A lower bound worked in full for BeSiH₃ with Si–H1 at 2.2 Å, (3e, 3o)

The model geometry is C3v, with these bond lengths in Å: Be–Si 2.23; each Si–H 1.50. Angle: H1–Si–H2 107°. From there Si–H1 is set to 2.2 Å, the pieces moving rigidly. H is the Coulomb Hamiltonian of 3 electrons in the 3 natural orbitals of a ²A′ CASSCF/cc-pVDZ solution, with 9 inner orbitals (7 a′, 2 a″) kept full.

Orbitals (Cs labels; main atomic weights):
1 (a′): σ(Si–H1); H1 1s 55%, Si 3p 37%
2 (a′): on Be; Be 2s 58%, Be 2p 31%
3 (a′): σ*(Si–H1); H1 1s 44%, Si 3p 43%

With E_pq = Σ_σ a†_pσ a_qσ, and leaving out the constant energy of the nuclei and inner orbitals, H = Σ h_pq E_pq + ½ Σ (pq|rs)(E_pq E_rs − δ_qr E_ps). The integrals below, rounded to whole millihartrees (mEh), define this finite model, whose lower bounds say nothing about the continuum. Those not related to them by permutation symmetry are zero.
h₁₁ = −963, h₂₂ = −603, h₃₃ = −693, h₁₂ = −6, h₁₃ = 55, h₂₃ = 29
(11|11) = 440, (22|22) = 391, (33|33) = 445, (11|22) = 146, (11|33) = 429, (22|33) = 154
(12|12) = 3, (13|13) = 136, (23|23) = 4
(11|12) = 18, (11|13) = −75, (11|23) = −21, (12|13) = −12, (12|22) = −14, (12|23) = −2, (12|33) = 16, (13|22) = 21, (13|23) = 10, (13|33) = −69, (22|23) = 16, (23|33) = −21

Enclose its lowest doublet energy E by a trial state and a certificate short enough to check.

Energy bounds are rounded outwards (lower ones down, upper ones up), and floors on eigenvalues and the certificate's constant are rounded down. Gaps come from the printed energies.

The determinant Φ with occupations |210⟩ has E₀ = 2h₁₁ + h₂₂ + (11|11) + 2(11|22) − (12|12) = −1800. These orthogonal functions have its spin:
E₃₁²Φ/2, with coupling to Φ (13|13) = 136, lies −2h₁₁ + 2h₃₃ − (11|11) + (33|33) − 2(11|22) + 2(22|33) + (12|12) − (23|23) = 560 above it
On Φ and these, H − E₀ has the lower triangle [0; 136, 560]. The coefficients 1, −0.23 give E ≤ −1800 − 32.936/1.0529 ≤ −1831.28. Full CI, which is numerically exact, gives E ≤ −1832.059, so the correlation energy E₀ − E is 32.059 mEh.

On 3 electrons, H is a sum over pairs of K = (h + h′)/2 + v, where h and h′ act on the pair's two electrons and v is their repulsion. A doublet has on average 1.5 singlet and 1.5 triplet pairs. Each costs at least K's lowest eigenvalue for its spin (the D condition). The normalized pair 11 has 2×(−963)/2 + 440 = −523.0, and 12 has (−963 − 603)/2 + 146 ± 3. Here are K's blocks, as rounded lower triangles, each with a floor on its eigenvalues that was proved by exact elimination.
Singlet 11, 12, 13, 22, 23, 33: [−523.0; 21.2, −634.0; −67.2, −18.5, −263.0; 3.0, −24.0, −2.8, −212.0; −17.0, 46.5, 23.0, 43.1, −490.0; 136.0, 14.1, −58.7, 4.0, −9.2, −248.0] ≥ −656.2
Triplet 12, 13, 23: [−640.0; 5.5, −535.0; −50.5, 3.0, −498.0] ≥ −656.5
So E ≥ −1.5×656.2 − 1.5×656.5 ≥ −1969.1, a gap of 427% of the correlation energy.

Holes give the Q condition. The full shell has the Fock elements F₁₁ = −963 + 440 + 2×146 − 3 + 2×429 − 136 = 488, F₂₂ = −603 + 391 + 2×146 − 3 + 2×154 − 4 = 381, F₃₃ = −693 + 445 + 2×429 − 136 + 2×154 − 4 = 778, F₁₂ = 20, F₁₃ = −45 and F₂₃ = −6, and the energy tr(h + F) = −612. Its 3 holes have −F for h and the same repulsion, and form 1.5 singlet and 1.5 triplet pairs.
Singlet 11, 12, 13, 22, 23, 33: [−48.0; 11.3, −285.5; −74.2, −30.0, −68.0; 3.0, −33.9, −2.8, 10.0; −17.0, 41.5, 16.0, 26.9, −421.5; 136.0, 14.1, −65.8, 4.0, −25.5, −333.0] ≥ −444.5
Triplet 12, 13, 23: [−291.5; −6.0, −340.0; −45.5, −4.0, −429.5] ≥ −443.5
So E ≥ −612 − 1.5×444.5 − 1.5×443.5 = −1944.0, a gap of 349%.

Subtracting squares first does better. Let γ_pq = ⟨E_pq⟩ and Γ_pq,rs = Σ_στ ⟨a†_pσ a†_qτ a_sτ a_rσ⟩ = Γ_qp,sr = Γ_rs,pq in a real state, so that ⟨H⟩ = Σ h_pq γ_pq + ½ Σ (pr|qs) Γ_pq,rs. ‖B‖² is ⟨B†B⟩ summed over any spin components, and P†_pq = a†_p↑a†_q↓ + a†_q↑a†_p↓ (one term if p = q).
s₁ = ‖P†₁₃ − P†₁₁ − 0.24P†₃₃ − 0.09P†₁₂‖² = 3.0738 − 2.0081γ₁₁ − 0.0081γ₂₂ − 1.0576γ₃₃ − 0.18γ₁₂ + 2.48γ₁₃ + 0.18γ₂₃ + 0.5Γ₁₁,₁₁ + 0.0081Γ₁₂,₁₂ + 0.0081Γ₁₂,₂₁ + Γ₁₃,₁₃ + Γ₁₃,₃₁ + 0.0288Γ₃₃,₃₃ + 0.18Γ₁₁,₁₂ − 2Γ₁₁,₁₃ + 0.24Γ₁₁,₃₃ − 0.18Γ₁₂,₁₃ − 0.18Γ₁₂,₃₁ + 0.0432Γ₁₂,₃₃ − 0.48Γ₁₃,₃₃
s₂ = ‖P†₁₁ + 0.23P†₃₃ + 0.11P†₁₂ − 0.05P†₂₃‖² = 1.0821 − 1.0121γ₁₁ − 0.0146γ₂₂ − 0.0554γ₃₃ − 0.22γ₁₂ + 0.011γ₁₃ + 0.023γ₂₃ + 0.5Γ₁₁,₁₁ + 0.0121Γ₁₂,₁₂ + 0.0121Γ₁₂,₂₁ + 0.0025Γ₂₃,₂₃ + 0.0025Γ₂₃,₃₂ + 0.02645Γ₃₃,₃₃ + 0.22Γ₁₁,₁₂ − 0.1Γ₁₁,₂₃ + 0.23Γ₁₁,₃₃ − 0.011Γ₁₂,₂₃ − 0.011Γ₁₂,₃₂ + 0.0506Γ₁₂,₃₃ − 0.023Γ₂₃,₃₃
s₃ = ‖P†₁₃ + 0.98P†₁₁ − 0.32P†₁₂ + 0.22P†₃₃‖² = 3.2136 − 2.0628γ₁₁ − 0.1024γ₂₂ − 1.0484γ₃₃ + 0.6272γ₁₂ − 2.4γ₁₃ + 0.64γ₂₃ + 0.4802Γ₁₁,₁₁ + 0.1024Γ₁₂,₁₂ + 0.1024Γ₁₂,₂₁ + Γ₁₃,₁₃ + Γ₁₃,₃₁ + 0.0242Γ₃₃,₃₃ − 0.6272Γ₁₁,₁₂ + 1.96Γ₁₁,₁₃ + 0.2156Γ₁₁,₃₃ − 0.64Γ₁₂,₁₃ − 0.64Γ₁₂,₃₁ − 0.1408Γ₁₂,₃₃ + 0.44Γ₁₃,₃₃

In ⟨H⟩ − 84.1s₁ − 203.4s₂ − 3.6s₃, these coefficients change:
constant: −3.0738×84.1 − 1.0821×203.4 − 3.2136×3.6 ≥ −490.18
γ₁₁: −963 + 2.0081×84.1 + 1.0121×203.4 + 2.0628×3.6 ≈ −580.83
γ₂₂: −603 + 0.0081×84.1 + 0.0146×203.4 + 0.1024×3.6 ≈ −598.98
γ₃₃: −693 + 1.0576×84.1 + 0.0554×203.4 + 1.0484×3.6 ≈ −589.01
γ₁₂: −12 + 0.18×84.1 + 0.22×203.4 − 0.6272×3.6 ≈ 45.63
γ₁₃: 110 − 2.48×84.1 − 0.011×203.4 + 2.4×3.6 ≈ −92.17
γ₂₃: 58 − 0.18×84.1 − 0.023×203.4 − 0.64×3.6 ≈ 35.88
Γ₁₁,₁₁: 220 − 0.5×84.1 − 0.5×203.4 − 0.4802×3.6 ≈ 74.52
Γ₁₂,₁₂: 146 − 0.0081×84.1 − 0.0121×203.4 − 0.1024×3.6 ≈ 142.49
Γ₁₂,₂₁: 3 − 0.0081×84.1 − 0.0121×203.4 − 0.1024×3.6 ≈ −0.51
Γ₁₃,₁₃: 429 − 84.1 − 3.6 = 341.3
Γ₁₃,₃₁: 136 − 84.1 − 3.6 = 48.3
Γ₂₃,₂₃: 154 − 0.0025×203.4 ≈ 153.49
Γ₂₃,₃₂: 4 − 0.0025×203.4 ≈ 3.49
Γ₃₃,₃₃: 222.5 − 0.0288×84.1 − 0.02645×203.4 − 0.0242×3.6 ≈ 214.61
Γ₁₁,₁₂: 36 − 0.18×84.1 − 0.22×203.4 + 0.6272×3.6 ≈ −21.63
Γ₁₁,₁₃: −150 + 2×84.1 − 1.96×3.6 ≈ 11.14
Γ₁₁,₂₃: −24 + 0.1×203.4 = −3.66
Γ₁₁,₃₃: 136 − 0.24×84.1 − 0.23×203.4 − 0.2156×3.6 ≈ 68.26
Γ₁₂,₁₃: −42 + 0.18×84.1 + 0.64×3.6 ≈ −24.56
Γ₁₂,₂₃: −4 + 0.011×203.4 ≈ −1.76
Γ₁₂,₃₁: −24 + 0.18×84.1 + 0.64×3.6 ≈ −6.56
Γ₁₂,₃₂: 42 + 0.011×203.4 ≈ 44.24
Γ₁₂,₃₃: 20 − 0.0432×84.1 − 0.0506×203.4 + 0.1408×3.6 ≈ 6.58
Γ₁₃,₃₃: −138 + 0.48×84.1 − 0.44×3.6 ≈ −99.22
Γ₂₃,₃₃: −42 + 0.023×203.4 ≈ −37.32
Sharing each, unrounded, among its equal moments gives new integrals, and a new K.
Singlet 11, 12, 13, 22, 23, 33: [−431.79; 0.84, −447.93; −24.71, −6.59, −195.32; 3.00, −3.67, −2.83, −207.98; −2.59, −1.80, 37.41, 35.31, −437.01; 68.26, 4.65, −102.74, 4.00, −13.71, −159.79] ≥ −448.35
Triplet 12, 13, 23: [−446.91; −0.03, −291.92; 0.04, 17.41, −444.00] ≥ −446.92
So E ≥ −490.18 − 1.5×448.35 − 1.5×446.92 ≥ −1833.09, a gap of 3.2%, and with the short trial state −1833.09 ≤ E ≤ −1831.28.

What each square buys, with the weights optimized afresh each time:
square | E ≥ with those up to it | E ≥ with all but it
s₁ | −1922.4 | −1927.0
s₂ | −1834.0 | −1922.4
s₃ | −1833.1 | −1834.0

A semidefinite program over all squares of aa, a†a† and a†a (DQG) certifies −1832.068 (a gap of 0.028%, in 0.01 s). Adding T1 and T2′, the sums of two squares of cubic operators whose three-electron terms cancel, gives −1832.060 (exact but for rounding).